A Delsarte–Yudin test of the axes through the tensor product of simplices with 5 and 5 vertices as a ground state of −r on ℝP¹⁵

N = 25 undirected axes in ℝ¹⁶ act as classical particles. Two at an angle θ have the distance r = sin θ. The energy E sums −r over all 300 pairs, and E₀ is its minimum. The candidate is the axes through the tensor products of unit vectors to the vertices of regular simplices of 5 and 5 points.

Bounds are rounded outwards (lower ones down, upper ones up). Unlike other decimals, differences from a bound (also as percentages) use its printed value.

Inner products multiply. Changing a factor contributes −1/4 and −1/4 respectively, in 4 and 4 ways. For axes these inner products are squared.

With t = cos²θ, a pair has f(t) = −(1 − t)^(1/2). The zonal polynomials of ℝP¹⁵ are P₁ = (16t − 1)/15, P₂ = (120t² − 36t + 1)/85, P₃ = (704t³ − 440t² + 60t − 1)/323, … Decimals are calculated from unrounded values, and then rounded.
t | partners n | f | P₁ | P₂ | P₃
1/256 | 16 | −0.99804496 | −1/16 | 83/8192 | −0.0023910
1/16 | 8 | −0.96824584 | 0 | −5/544 | 77/20672
So E/N = ½ Σ n f = −11.857343. The candidate's structure factors S_k = 1 + Σ n P_k are S₁ = 0, S₂ = 9475/8704, S₃ = 0.99154, so it's a 1-design. Any configuration's S_k are sums of squares, and for h = Σ c_k P_k,
2E/N = 25c₀ − h(1) + Σ n (f − h) + Σ_(k≥1) c_k S_k.
A bound needs h ≤ f and c₁, c₂, … ≥ 0.

Interpolating f at its own 1/256, 1/256, 1/16, 1/16 gives Newton coefficients −0.99804496, 0.50097943, 0.12957595, 0.068059855, and h = −0.96727278 + 0.51037426 P₁ + 0.11852393 P₂ + 0.031226325 P₃. It proves E₀/N ≥ −11.93734, and misses the candidate by (c₂S₂ + c₃S₃)/2 ≈ 0.0800.

With S₁ = 0 the 24 partners have the mean t = 3/128, so Jensen's inequality suggests a tangent nearby. At t = 1/43, f = −0.98830369 and f′ = 0.50591737, so the tangent is h = −0.96844938 + 0.47429753 P₁. The slack f − h = (t − 1/43)² f⁽²⁾(ξ)/2 is nonnegative, like every derivative of f. Hence E₀/N ≥ (25c₀ − h(1))/2 ≈ (25 × (−0.96844938) − (−0.49415185))/2, and
−11.85855 ≤ E₀/N ≤ −11.85734.

These bounds differ by 0.00121, which is 0.48% of the 0.250 saved over random positions. Of the slack, 32.1% comes from t = 1/256 and 67.9% from t = 1/16. The candidate is not a ground state: numerical descent reaches a verified E/N ≤ −11.85843, which is below the candidate's E/N by 0.00109, or 90% of the gap. So −11.85855 ≤ E₀/N ≤ −11.85843.